Elementary eigenfunctions of PN²¹⁺ at E = −2

An electron in ℝ³ has H = −½Δ − 15/r_A − 7/r_B in atomic units, with A and B fixed R apart. In ξ = (r_A+r_B)/R and η = (r_B−r_A)/R, some eigenfunctions are an exponential times a polynomial. At which distances does that happen for axial angular momentum 3 and energy −2? Which levels are these, and what bounds follow at other R?

Bounds are rounded outwards (lower ones down, upper ones up). Slacks come from the printed bounds.

Put p = R and ψ = (x+iy)³f(ξ)g(η), with AB along z. Then 2r_Ar_B(H + 2) acts on fg as X + Y, where
X = −(ξ²−1)∂² − 8ξ∂ + p²(ξ²−1) − 22pξ and Y = −(1−η²)∂² + 8η∂ + p²(1−η²) − 8pη,
the last coefficients being R times the charges' sum 22 and difference 8. A solution needs Xf = αf and Yg = −αg. With s = ξ − 1, X acts as follows on the powers of s that multiply e^(−ps):
1 → −14p − 14ps,
s → −8 + (−10p − 8)s − 12ps²,
s² → −20s + (−6p − 18)s² − 10ps³,
s³ → −36s² + (−2p − 30)s³ − 8ps⁴,
s⁴ → −56s³ + (2p − 44)s⁴ − 6ps⁵,
s⁵ → −80s⁴ + (6p − 60)s⁵ − 4ps⁶,
s⁶ → −108s⁵ + (10p − 78)s⁶ − 2ps⁷,
s⁷ → −140s⁶ + (14p − 98)s⁷.
So it keeps polynomials of degree 7. In w = −η − 1, −Y has the same form, and keeps those of degree 0:
1 → 0.

The constant forces α = 0. The leading minors of minus the 8×8 tridiagonal matrix are
14p,
140p²,
840p³ − 840p²,
1680p⁴ − 26880p³ − 25200p²,
−3360p⁵ − 248640p⁴ − 756000p³ − 1108800p²,
20160p⁶ + 483840p⁵ + 2520000p⁴ − 26611200p³ − 66528000p²,
−201600p⁷ − 1814400p⁶ + 119952000p⁵ + 789264000p⁴ − 931392000p³ − 5189184000p²,
2822400p⁸ − 1992614400p⁶ + 97838496000p⁴ − 508540032000p².
The last vanishes, for p ≠ 0, exactly when p⁶ − 706p⁴ + 34665p² − 180180 = 0. That has 3 positive roots. The zeros of f on ξ > 1 and of g on |η| < 1 then say which level it is, by Sturm's theorem, and it is named after its united-atom limit.

p ≈ 2.429, R₀ in [2.4292, 2.4293], α = 0: f ≈ (ξ+0.63)(ξ−1.42)(ξ−1.95)(ξ−2.66)(ξ−3.58)(ξ−4.77)(ξ−6.42)e^(−pξ) has 6 nodes and g ≈ e^(pη) has no node, so this is 10fφ.
p ≈ 6.836, R₀ in [6.8361, 6.8362], α = 0: f ≈ (ξ+0.86)(ξ+0.65)(ξ−1.14)(ξ−1.34)(ξ−1.62)(ξ−2.01)(ξ−2.56)e^(−pξ) has 5 nodes and g ≈ e^(pη) has no node, so this is 9fφ.
p ≈ 25.56, R₀ in [25.561, 25.562], α = 0: f ≈ (ξ+0.96)(ξ+0.91)(ξ+0.82)(ξ−1.04)(ξ−1.09)(ξ−1.17)(ξ−1.30)e^(−pξ) has 4 nodes and g ≈ e^(pη) has no node, so this is 8fφ.

By the virial theorem the product RE falls along a level as R grows. So (−2)R₀/R is a lower bound at every R < R₀, and an upper bound at every R > R₀. Here it is beside enclosures from long Laguerre and Legendre series with proved tails, the slack being its distance from their nearer end:
level | R | bound | enclosure | slack/(−E)
10fφ | 2.3 | E ≥ −2.113 | [−2.017, −2.016] | 4.8%
10fφ | 2.5 | E ≤ −1.943 | [−1.992, −1.991] | 2.4%
9fφ | 6.5 | E ≥ −2.104 | [−2.019, −2.018] | 4.2%
9fφ | 7 | E ≤ −1.953 | [−1.992, −1.991] | 1.9%
8fφ | 25 | E ≥ −2.045 | [−2.005, −2.004] | 2.0%
8fφ | 27 | E ≤ −1.893 | [−1.989, −1.988] | 4.8%